BHe⁶⁺ at a bond length of 0.8, 5gδ state: a lower bound for an excited state, by cutting at its nodes

An electron moves around two fixed nuclei on the z axis: A, of charge 5, at z = −0.4, and B, of charge 2, at z = 0.4. The boron nucleus is A, not B. The electron's distances are a from A and b from B. In atomic units, without the constant Coulomb energy between A and B,
  H = −∇²/2 + V, with V = −5/a − 2/b.
Use the prolate spheroidal coordinates λ = 5(a + b)/4 and μ = 5(a − b)/4, and let p = λ² − μ², so that λ ≥ 1, −1 ≤ μ ≤ 1 and V = 15μ/(2p) − 35λ/(2p). The eigenfunctions with angular momentum 2 about the axis can be taken to be (x + iy)² times a function of λ times a function of μ. E is the energy of the one with no nodes in λ and two nodes in μ, named here by its united-atom limit. Numerically, E ≈ −0.982796 (computed). The task is to prove E ≥ −0.9834 without a basis set.

With the factor (x + iy)² taken out, 0.32p(H + 0.9834) acts as the sum of
  L = −(λ² − 1)∂²/∂λ² − 6λ∂/∂λ + 0.314688λ² − 5.6λ and
  M = −(1 − μ²)∂²/∂μ² + 6μ∂/∂μ + 2.4μ − 0.314688μ².
Let F be L's eigenvalue with no nodes, and G be M's with two nodes. If −0.9834 is replaced by a higher energy, F + G falls, because p > 0, and it vanishes at E. So the claim is that F + G ≥ 0. Numerically F ≈ −13.8747 and G ≈ 13.8885, so the two lower bounds can afford to lose 0.0138 between them.

To bound an eigenvalue with n nodes, cut the range at any n points. Vanishing there is n conditions, so by the min–max principle the eigenvalue is at least the lowest of the pieces' own lowest eigenvalues, for functions that vanish at the cuts. Nothing is lost if the cuts are at the true nodes. By Barta's inequality, a piece's lowest eigenvalue is at least the infimum of w = Lφ/φ, or Mφ/φ, for any smooth φ that is positive inside it. Take φ to be exp(−S) times a factor that vanishes at the cuts, with separate coefficients in S on each piece. Each round works on one variable, and first tries moving its cuts, if any are free to move. If there are none, or that wins back too little of the loss, it adds a term instead. The terms to try are drawn at random from a short list, with some constants sized from the computed mean of λ. They are judged by the total over the pieces, since moving the cuts can share out a gain. Optimized values are only computed. The losses come from the printed numbers, as does the final percentage, which is rounded up.

λ needs no cut.
On λ ≥ 1, with φ = exp(−αλ),
  w = −α²(λ² − 1) + (6α − 5.6)λ + 0.314688λ².
The best choice is α ≈ 0.340, for which inf w ≈ −15.80.

First cut μ at the nodes of the united atom's spherical harmonic, μ = −0.38 and 0.38. With only μ in S, some piece has no bound (computed), so include μ² too.
On −1 ≤ μ ≤ −0.38, with φ = (−0.38 − μ) exp(−αμ − βμ²),
  w = 2β(1 − μ²) + (2.4 − 6α)μ − (12β + 0.314688)μ² − 2α(1 − μ²)/(−0.38 − μ) − 6μ/(−0.38 − μ) − 4βμ(1 − μ²)/(−0.38 − μ) − (1 − μ²)(α + 2βμ)².
The best choice is α ≈ 1.383 and β ≈ 0.2676, for which inf w ≈ 12.05.
On −0.38 ≤ μ ≤ 0.38, with φ = (0.38 + μ)(0.38 − μ) exp(−αμ − βμ²),
  w = 2β(1 − μ²) + (2.4 − 6α)μ − (12β + 0.314688)μ² − (14μ² − 2)/((0.38 + μ)(0.38 − μ)) − 4αμ(1 − μ²)/((0.38 + μ)(0.38 − μ)) − 8βμ²(1 − μ²)/((0.38 + μ)(0.38 − μ)) − (1 − μ²)(α + 2βμ)².
The best choice is α ≈ 0.048 and β ≈ −0.086, for which inf w ≈ 13.65.
On 0.38 ≤ μ ≤ 1, with φ = (μ − 0.38) exp(−αμ − βμ²),
  w = 2β(1 − μ²) + (2.4 − 6α)μ − (12β + 0.314688)μ² + 2α(1 − μ²)/(μ − 0.38) + 6μ/(μ − 0.38) + 4βμ(1 − μ²)/(μ − 0.38) − (1 − μ²)(α + 2βμ)².
The best choice is α ≈ −1.406 and β ≈ 0.3902, for which inf w ≈ 15.52.

Round 1. The bounds lose 1.9 on F and 1.8 on G, so work on F. The best S is about 0.34λ, for which w is −3.2, −10.9, −15.6, 4.3 and 188.8 at λ = 1, 4, 8, 19 and 41. Try another term in S:
  term | inf w
  λ³ | not tried, as it would send w to −∞ for large λ
  ln(10 + λ) | −14.904
  λ² | not tried, as it would send w to −∞ for large λ
  ln(1 + λ) | −14.066
Keep ln(1 + λ), so that S = αλ + β ln(1 + λ).

Round 2. The bounds lose 0.19 on F and 1.8 on G, so work on G. The lowest piece is −1 ≤ μ ≤ −0.38. A piece's level rises as it shrinks, so adjust the cuts numerically, towards equal bounds. Rounded, the new cuts are at μ = −0.429 and 0.327, and inf w on the pieces is 13.798, 13.813 and 13.802.

Round 3. The bounds lose 0.19 on F and 0.091 on G, so work on F. The best S is about 0.5609λ − 2.19 ln(1 + λ), for which w is −8.49, −13.33, −14.07, −12.72 and −8.21 at λ = 1, 4, 8, 19 and 41. Try another term in S:
  term | inf w
  λ³ | not tried, as it would send w to −∞ for large λ
  1/(1 + λ) | −13.8804
  1/λ | −13.9362
  ln(λ) | −13.8753
  λ² | not tried, as it would send w to −∞ for large λ
Keep ln(λ), so that S = αλ + β ln(1 + λ) + γ ln(λ).

Round 4. The bounds lose 0.0006 on F and 0.091 on G, so work on G. An attempt to move the cuts gains little. The piece whose bound is furthest below its own computed level is 0.327 ≤ μ ≤ 1, where the best S is about −1.093μ + 0.313μ², for which w is 22.272, 13.995, 13.819, 13.910 and 13.866 at μ = 0.36, 0.51, 0.66, 0.81 and 0.95. Try another term in S:
  term | inf w on each piece
  ln(2 − μ) | 13.895, 13.814, 13.904
  ln(1 + μ²) | 13.898, 13.815, 13.921
  μ³ | 13.892, 13.814, 13.914
  1/(2 − μ) | 13.896, 13.814, 13.900
Keep ln(1 + μ²), which has the highest total, so that S = αμ + βμ² + γ ln(1 + μ²).

Round 5. The bounds lose 0.0006 on F and 0.074 on G, so work on G. The lowest piece is −0.429 ≤ μ ≤ 0.327. A piece's level rises as it shrinks, so adjust the cuts numerically, towards equal bounds. Rounded, the new cuts are at μ = −0.42867 and 0.32579, and inf w on the pieces is 13.8851, 13.8853 and 13.8851.

The bounds are now about −13.8753 and 13.8851, whose sum is safely positive. So it is enough to prove F ≥ −13.88 and G ≥ 13.88. On each piece, try subsets of the terms, and keep the fewest that leave room for rounding. Round their coefficients one at a time, optimizing the rest again. With these rounded coefficients, each piece's inequality is one for a polynomial on an interval, and is proved by Bernstein subdivision:
  λ ≥ 1: φ = exp(−S) with S = 0.5605λ − 0.183 ln(1 + λ) − 1.8 ln(λ) gives w ≥ −13.88
  −1 ≤ μ ≤ −0.42867: φ = (−0.42867 − μ) exp(−S) with S = 2.439μ + 0.26μ² + 0.9 ln(1 + μ²) gives w ≥ 13.88
  −0.42867 ≤ μ ≤ 0.32579: φ = (0.32579 − μ)(0.42867 + μ) exp(−S) with S = 0.2398μ − 0.012μ² gives w ≥ 13.88
  0.32579 ≤ μ ≤ 1: φ = (μ − 0.32579) exp(−S) with S = −1.627μ + 0.22μ² + 0.7 ln(1 + μ²) gives w ≥ 13.88
Hence F + G ≥ 0, and E ≥ −0.9834, which is within 0.062% of the computed E.